A moment hierarchy for spins 3/2 on a 10-site fragment of the body-centred cubic lattice

All 10 sites have spin s = 3/2. H = Σ J Sᵢ·Sⱼ over 16 bonds:
J = 1 on 1–4, 1–6, 2–4, 2–5, 2–6, 2–7, 3–5, 3–7, 4–8, 4–9, 5–9, 5–10, 6–8, 6–9, 7–9, 7–10
It has 1,048,576 states and 64 site symmetries. Enclose its ground-state energy E₀.

Bounds are rounded outwards (lower ones down, upper ones up). Gaps and percentages come from the printed bounds.

Luttinger–Tisza. As a matrix, J + diag(μ) ⪰ 0 for μ = 2 on {1,3,8,10} and 4 on {2,4,5,6,7,9}. Then H + ½Σ μSᵢ² is a sum of squares, and E₀ ≥ −½Σ μ s(s+1) = −½(4×2×3.75 + 6×4×3.75) ≥ −60.000. With s² instead, unentangled states have ⟨H⟩ ≥ −36.000.

Or split H into solvable pieces and their symmetry images, and add up the minima. S(A) sums the spins on the sites A:
  S(4,6)·S(1,2,8,9) ≥ −3×(6 + 1) = −21; likewise S(5,7)·S(2,3,9,10)
So E₀ ≥ −2×21 = −42. Luttinger–Tisza's optimum would make S(4,6)·S(1,2,8,9) ≈ −30.0, below its minimum.

From above, couple spins of sizes a and b to c (a ⊗ b → c), step by step. In a coupled state Sᵢ acts as gᵢS(A) (projection theorem), with g = 1 at first. Joining A to B adds the energy K times the product S(A)·S(B), where K = Σ J gᵢgⱼ over the bonds between them:
  Align S(1,8) to 3: g = 1/2.
  Align S(2,3,9,10) to 6: g = 1/4.
  Align S(4,6) to 3: g = 1/2.
  Align S(5,7) to 3: g = 1/2.
  S(2,3,9,10) with S(5,7), 6 ⊗ 3 → 3: product (12 − 42 − 12)/2 = −21, K = 8×1×(1/4)×(1/2) = 1, energy −21; g scales by (42 − 21)/12 = 7/4 and −3/4.
  S(1,8) with S(2,3,5,7,9,10), 3 ⊗ 3 → 6: product (42 − 12 − 12)/2 = 9, K = 0, energy 0; g scales by 1/2 and 1/2.
  S(1,2,3,5,7,8,9,10) with S(4,6), 6 ⊗ 3 → 3: product (12 − 42 − 12)/2 = −21, K = 4×1×(1/4)×(1/2) + 4×1×(7/32)×(1/2) = 0.9375, energy −19.6875.
So E₀ ≤ −21 − 19.6875 = −40.6875, with S = 3.

Matrix-product states of spin 3 keeping 10, 30 and 34 multiplets (0.8 s) certify E₀ ≤ −41.365, −41.3696 and −41.3696. From below, minimize ⟨H⟩ over moments that obey ⟨O†O⟩ ≥ 0 for O in a growing span of operators, and two commutator conditions that any ground state meets. Quadratics are Sᵢ·Sⱼ, Sᵢ×Sⱼ and the symmetric traceless tensors SᵢᵃSⱼᵇ (also with i = j). Gaps are relative to the best trial energy, −41.3696:
  the identity and the 10 spins, which is Luttinger–Tisza with the best μ (9 moments, <0.1 s): E₀ ≥ −60.000, gap 45%
  + quadratics on the 16 bonds (48 moments, <0.1 s): E₀ ≥ −42.245, gap 2.1%
  + quadratics on 33 pairs within distance 2 (98 moments, 0.1 s): E₀ ≥ −41.479, gap 0.26%
  + quadratics on all 45 pairs (107 moments, 0.2 s): E₀ ≥ −41.416, gap 0.11%
  + ⟨[H, Sᵢ·Sⱼ×Sₖ]⟩ = 0 (107 moments, 0.1 s): E₀ ≥ −41.407, gap 0.090%
  + ⟨[O†, [H, O]]⟩ ≥ 0 (107 moments, 0.4 s): E₀ ≥ −41.403, gap 0.081%
  + Sᵢ(Sⱼ·Sₖ) and Sᵢ·Sⱼ×Sₖ on connected sites (372 moments, 0.7 s): E₀ ≥ −41.3712, gap 0.0039%
So −4.13712 ≤ E₀/10 ≤ −4.13696. Entanglement gains at least −36 + 41.3696 = 5.3696, and the enclosure's width, 0.0016, is 0.030% of that.

The quadratics gain 18.584 in reaching −41.416. That bound falls to −42.918 (8% of the gain lost) without Sᵢ·Sⱼ, falls to −51.062 (52% of the gain lost) without Sᵢ×Sⱼ and barely changes without the tensors.

Uncertified mean ⟨Sᵢ·Sⱼ⟩ in the last relaxation (trial state in brackets):
  distance 1: −2.68 (−2.68) on 8 pairs like 1–4, −2.50 (−2.50) on 8 pairs like 2–4
  distance 2: 2.17 (2.17) on 8 pairs like 1–2, 2.25 (2.25) on 2 pairs like 1–8, 2.25 (2.25) on 2–9, 2.00 (2.00) on 4 pairs like 4–5, 2.25 (2.25) on 2 pairs like 4–6
  distance 3: −2.00 (−2.00) on 8 pairs like 1–5
  distance 4: 2.00 (2.00) on 4 pairs like 1–3
The pieces' gap of 1.5% arises as the trial state's unrounded correlations give S(4,6)·S(1,2,8,9) ≈ −20.68 against −21.

With ⟨H⟩ at most the trial energy, quadratics and commutators certify that in any ground state ⟨Sᵢ·Sⱼ⟩, averaged over the 8 pairs like 2–4, is in [−2.51, −2.48], below the unentangled limit −2.25. Likewise 11.8 ≤ S(S+1) ≤ 12.2, so the total spin is 3. As no loop is frustrated, Lieb–Mattis agrees.